Which excitation classes a density-matrix bound needs: singlet o-benzyne (C₆H₄) with C4–H2 at 1.3 Å, (6e, 6o)

The model geometry, chosen for the singlet, is planar C2v, with these bond lengths in Å: C1–C2 1.27; C1–C6, C2–C3 1.36; C3–C4, C5–C6 1.41; C4–C5 1.39; C3–H1, C6–H4 1.08; C4–H2, C5–H3 1.08. Angles: C5–C4–C3 123°, H2–C4–C3 118°, H1–C3–C4 123°. From there C4–H2 is set to 1.3 Å, the pieces moving rigidly. H is the Coulomb Hamiltonian of 6 electrons in the 6 natural orbitals of a ¹A′ CASSCF/6-31G solution, with 17 inner orbitals (15 a′, 2 a″) kept full. This finite model is defined by its integrals in double precision, and its lower bounds say nothing about the continuum.

Orbitals (Cs labels; main atomic weights):
1 (a′): σ(C4–C5); C5 2p 39%, C4 2p 30%, C4 2s 18%
2 (a′): σ(C4–H2); H2 1s 45%, C4 2p 43%
3 (a″): π(C4–C5); C4 2p 46%, C5 2p 39%
4 (a″): π*(C4–C5); C4 2p 44%, C5 2p 38%
5 (a′): σ*(C4–H2); H2 1s 52%, C4 2p 28%
6 (a′): σ*(C4–C5); C4 2p 32%, C5 2p 27%, C5 2s 22%

The determinant Φ with occupations |222000⟩ lies at −229.2738 hartree. E is H's lowest singlet eigenvalue, in millihartree (mEh) from there, and −E will be called the correlation energy. If operators are sorted by whether each index is filled or empty in Φ, which classes tighten the lower bound?

Energy bounds are rounded outwards (lower ones down, upper ones up). The gaps and percentages that follow come from the printed numbers.

⟨H⟩ is linear in the one- and two-electron density matrices (the moments), so its minimum under conditions that every state obeys is a lower bound, here certified in interval arithmetic. The minimizing moments are called the optimum. With annihilators a, occupations n = a†a and their total N, ⟨B†B⟩ ≥ 0 for any linear combination B of monomials aa (D), a†a† (Q) or a†a (G). For aaa (T1) or a†aa (T2), the three-electron terms cancel in ⟨B†B + BB†⟩ ≥ 0. The moments are spin-invariant, and obey the sum rules ⟨X(N − 6)⟩ = ⟨XS_z⟩ = 0 for X = 1 or a†a.

Full CI (95 ¹A′ functions) gives a state Ψ with the leading weights |222000⟩ 0.953, |202020⟩ 0.015, |220200⟩ 0.014, |121101⟩ 0.0077, |022002⟩ 0.0034, |211110⟩ 0.0025 and occupations 1.981, 1.963, 1.960, 0.041, 0.036, 0.019. Ψ proves E ≤ −70.6270 and is numerically exact, so a lower bound's gap to that is its own slack. DQG gives E ≥ −75.21 in 0.05 s, a gap of 4.583 mEh, or 6.5% of the correlation energy.

Write o for an annihilator on the filled orbitals 1, 2 and 3, and v for one on the empty 4, 5 and 6. The column Φ has ⟨B†B⟩, or ⟨B†B + BB†⟩, in Φ for a monomial B on distinct spin orbitals. Moments are uncertified. Barring one class of monomials from the B of DQG gives:
class | monomials | Φ | E ≥ without it | factor on the gap
oo (D) | C(6,2) = 15 | 1 | −77.67 | ×1.54
ov (D) | 6×6 = 36 | 0 | −75.56 | ×1.08
vv (D) | C(6,2) = 15 | 0 | −77.67 | ×1.54
o†o† (Q) | C(6,2) = 15 | 0 | −77.46 | ×1.49
o†v† (Q) | 6×6 = 36 | 0 | −75.45 | ×1.05
v†v† (Q) | C(6,2) = 15 | 1 | −77.46 | ×1.49
o†o (G) | 6×6 = 36 | 0 | −88.10 | ×3.81
o†v (G) | 6×6 = 36 | 0 | −283 | ×46.3
v†o (G) | 6×6 = 36 | 1 | −283 | ×46.3
v†v (G) | 6×6 = 36 | 0 | −89.04 | ×4.02

Without vv, the optimum violates D, for example on orbitals 2 [σ(C4–H2)], 5 [σ*(C4–H2)] and 6 [σ*(C4–C5)]. Take B₁ = a₂↓a₂↑, B₂ = a₅↓a₅↑ and B₃ = a₆↓a₆↑.
rounded mean of | Ψ | optimum
B₁†B₁ = n₂↑n₂↓ | 0.979 | 0.980
B₂†B₂ = n₅↑n₅↓ | 0.016 | 0.018
B₃†B₃ = n₆↑n₆↓ | 0.004 | 0.005
B₁†B₂ = a†₂↑a†₂↓a₅↓a₅↑ | −0.123 | −0.132
B₁†B₃ = a†₂↑a†₂↓a₆↓a₆↑ | −0.008 | −0.027
B₂†B₃ = a†₅↑a†₅↓a₆↓a₆↑ | 0.001 | −0.006
For B = B₁ + 5B₂ + 4B₃, the last column gives ⟨B†B⟩ = 0.980 + 25×0.018 + 16×0.005 − 10×0.132 − 8×0.027 − 40×0.006 = −0.266, against 0.189 in Ψ.

Without o†o†, the optimum violates Q, for example on orbitals 1 [σ(C4–C5)], 2 [σ(C4–H2)] and 5 [σ*(C4–H2)]. Take B₁ = a†₅↑a†₅↓, B₂ = a†₂↑a†₂↓ and B₃ = a†₁↑a†₁↓.
rounded mean of | Ψ | optimum
B₁†B₁ = (1−n₅↑)(1−n₅↓) = 1 − n₅↑ − n₅↓ + n₅↑n₅↓ | 0.979 | 0.980
B₂†B₂ = (1−n₂↑)(1−n₂↓) = 1 − n₂↑ − n₂↓ + n₂↑n₂↓ | 0.016 | 0.018
B₃†B₃ = (1−n₁↑)(1−n₁↓) = 1 − n₁↑ − n₁↓ + n₁↑n₁↓ | 0.004 | 0.004
B₁†B₂ = a₅↓a₅↑a†₂↑a†₂↓ = a†₂↑a†₂↓a₅↓a₅↑ | −0.123 | −0.132
B₁†B₃ = a₅↓a₅↑a†₁↑a†₁↓ = a†₁↑a†₁↓a₅↓a₅↑ | −0.009 | −0.040
B₂†B₃ = a₂↓a₂↑a†₁↑a†₁↓ = a†₁↑a†₁↓a₂↓a₂↑ | 0.001 | −0.004
For B = B₁ + 4B₂ + 4B₃, the last column gives ⟨B†B⟩ = 0.980 + 16×0.018 + 16×0.004 − 8×0.132 − 8×0.040 − 32×0.004 = −0.172, against 0.275 in Ψ.

Without o†v, the optimum violates G, for example on orbitals 1 [σ(C4–C5)], 2 [σ(C4–H2)], 5 [σ*(C4–H2)] and 6 [σ*(C4–C5)]. Take B₁ = a†₆↑a₁↑, B₂ = a†₅↓a₂↓ and B₃ = a†₂↑a₅↑.
rounded mean of | Ψ | optimum
B₁†B₁ = n₁↑(1−n₆↑) = n₁↑ − n₁↑n₆↑ | 0.989 | 0.942
B₂†B₂ = n₂↓(1−n₅↓) = n₂↓ − n₂↓n₅↓ | 0.980 | 0.941
B₃†B₃ = (1−n₂↑)n₅↑ = n₅↑ − n₂↑n₅↑ | 0.017 | 0.058
B₁†B₂ = a†₁↑a₆↑a†₅↓a₂↓ = −a†₁↑a†₅↓a₆↑a₂↓ | −0.003 | 0.000
B₁†B₃ = a†₁↑a₆↑a†₂↑a₅↑ = −a†₁↑a†₂↑a₆↑a₅↑ | 0.010 | 0.234
B₂†B₃ = a†₂↓a₅↓a†₂↑a₅↑ = a†₂↑a†₂↓a₅↓a₅↑ | −0.123 | −0.224
For B = B₁ − B₂ − 3B₃, the last column gives ⟨B†B⟩ = 0.942 + 0.941 + 9×0.058 − 2×0.000 − 6×0.234 − 6×0.224 = −0.343, against 1.330 in Ψ.

Now add one three-index class to DQG. An eigenvalue is the least value of a condition's mean square over B with coefficients of norm 1, here at the DQG optimum (– if above −10⁻⁵).
class | monomials | Φ | eigenvalue | E ≥ | gap closed
ooo (T1) | C(6,3) = 20 | 1 | – | −75.21 | 0%
oov (T1) | C(6,2)×6 = 90 | 0 | −0.0034 | −72.627 | 56%
ovv (T1) | 6×C(6,2) = 90 | 0 | −0.0033 | −72.77 | 53%
vvv (T1) | C(6,3) = 20 | 1 | – | −75.21 | 0%
o†oo (T2) | 6×C(6,2) = 90 | 0 | −0.00073 | −75.17 | 0.9%
o†ov (T2) | 6×6×6 = 216 | 0 | −0.0034 | −72.95 | 49%
o†vv (T2) | 6×C(6,2) = 90 | 1 | – | −75.21 | 0%
v†oo (T2) | 6×C(6,2) = 90 | 1 | – | −75.21 | 0%
v†ov (T2) | 6×6×6 = 216 | 0 | −0.0036 | −72.82 | 52%
v†vv (T2) | 6×C(6,2) = 90 | 0 | −0.0011 | −75.16 | 1.1%

Within oov, the DQG optimum violates T1, for example on orbitals 2 [σ(C4–H2)], 3 [π(C4–C5)], 4 [π*(C4–C5)] and 5 [σ*(C4–H2)]. Take B₁ = a₅↑a₃↓a₃↑ and B₂ = a₄↑a₃↑a₂↓ (braces are anticommutators).
rounded mean of | Ψ | DQG
{B₁†, B₁} = n₃↑n₃↓n₅↑ + (1−n₃↑)(1−n₃↓)(1−n₅↑) = 1 − n₃↑ − n₃↓ − n₅↑ + n₃↑n₃↓ + n₃↑n₅↑ + n₃↓n₅↑ | 0.0301 | 0.0295
{B₂†, B₂} = n₂↓n₃↑n₄↑ + (1−n₂↓)(1−n₃↑)(1−n₄↑) | 0.0015 | 0.0002
{B₁†, B₂} = −[n₃↑ + (1−n₃↑)]a†₃↓a†₅↑a₄↑a₂↓ = −a†₃↓a†₅↑a₄↑a₂↓ | −0.0051 | −0.0082
In the last column the cross term's size exceeds the Cauchy–Schwarz limit √(0.0295×0.0002) = 0.0024. For B = B₁ + 3B₂, ⟨B†B + BB†⟩ = 0.0295 + 9×0.0002 − 6×0.0082 = −0.0179, against 0.0130 in Ψ. Alone, this 2×2 block gives E ≥ −75.13, closing 1.7% of the gap.

Two classes in the same B also bring their cross terms. The best six of the 21 pairs within T1 or T2:
pair | their separate shares | E ≥ | gap closed
o†oo with v†ov | 0.9% and 52% | −72.109 | 68%
o†ov with v†vv | 49% and 1.1% | −72.113 | 68%
oov with ovv | 56% and 53% | −72.131 | 67%
oov with vvv | 56% and 0% | −72.169 | 66%
ovv with ooo | 53% and 0% | −72.225 | 65%
o†ov with v†ov | 49% and 52% | −72.253 | 65%

Across o†oo and v†ov, the DQG optimum violates T2, for example on orbitals 2 [σ(C4–H2)], 3 [π(C4–C5)], 4 [π*(C4–C5)] and 5 [σ*(C4–H2)]. Take B₁ = a†₂↓a₃↓a₃↑ and B₂ = a†₅↑a₄↑a₃↑.
rounded mean of | Ψ | DQG
{B₁†, B₁} = (1−n₂↓)n₃↑n₃↓ + n₂↓(1−n₃↑)(1−n₃↓) = n₂↓ − n₂↓n₃↑ − n₂↓n₃↓ + n₃↑n₃↓ | 0.0303 | 0.0295
{B₂†, B₂} = n₃↑n₄↑(1−n₅↑) + (1−n₃↑)(1−n₄↑)n₅↑ | 0.0018 | 0.0005
{B₁†, B₂} = [n₃↑ + (1−n₃↑)]a†₃↓a†₅↑a₄↑a₂↓ = a†₃↓a†₅↑a₄↑a₂↓ | 0.0051 | 0.0082
In the last column the cross term's size exceeds the Cauchy–Schwarz limit √(0.0295×0.0005) = 0.0038. For B = B₁ − 3B₂, ⟨B†B + BB†⟩ = 0.0295 + 9×0.0005 − 6×0.0082 = −0.0152, against 0.0159 in Ψ. Alone, this 2×2 block gives E ≥ −75.13, closing 1.7% of the gap.

Across o†ov and v†vv, the DQG optimum violates T2, for example on orbitals 2 [σ(C4–H2)], 3 [π(C4–C5)], 4 [π*(C4–C5)] and 5 [σ*(C4–H2)]. Take B₁ = a†₄↓a₅↓a₅↑ and B₂ = a†₃↑a₅↑a₂↑.
rounded mean of | Ψ | DQG
{B₁†, B₁} = (1−n₄↓)n₅↑n₅↓ + n₄↓(1−n₅↑)(1−n₅↓) = n₄↓ − n₄↓n₅↑ − n₄↓n₅↓ + n₅↑n₅↓ | 0.0338 | 0.0321
{B₂†, B₂} = n₂↑(1−n₃↑)n₅↑ + (1−n₂↑)n₃↑(1−n₅↑) | 0.0017 | 0.0005
{B₁†, B₂} = −[n₅↑ + (1−n₅↑)]a†₃↑a†₅↓a₄↓a₂↑ = −a†₃↑a†₅↓a₄↓a₂↑ | −0.0051 | −0.0082
In the last column the cross term's size exceeds the Cauchy–Schwarz limit √(0.0321×0.0005) = 0.0040. For B = B₁ + 3B₂, ⟨B†B + BB†⟩ = 0.0321 + 9×0.0005 − 6×0.0082 = −0.0126, against 0.0185 in Ψ. Alone, this 2×2 block gives E ≥ −75.08, closing 2.8% of the gap.

From the best pair, classes are added according to the eigenvalue that they expose at the last optimum.
added | eigenvalue | spin-adapted operators | E ≥ | gap over −E | DQG gap closed | seconds
o†oo, v†ov | −0.0060 | 117 | −72.109 | 2.1% | 68% | 0.09
o†ov | −0.0016 | 198 | −71.748 | 1.6% | 76% | 0.2
o†vv | −0.00054 | 234 | −71.188 | 0.79% | 88% | 0.2
v†oo | −0.00030 | 270 | −71.005 | 0.54% | 92% | 0.3
v†vv | −0.00017 | 306 | −70.8067 | 0.25% | 96% | 0.3
ooo, oov, ovv, vvv | not calculated | 396 | −70.8064 | 0.25% | 96% | 0.4

With 30% of the operators, o†oo and v†ov bring 70% of what all of T1 and T2 bring.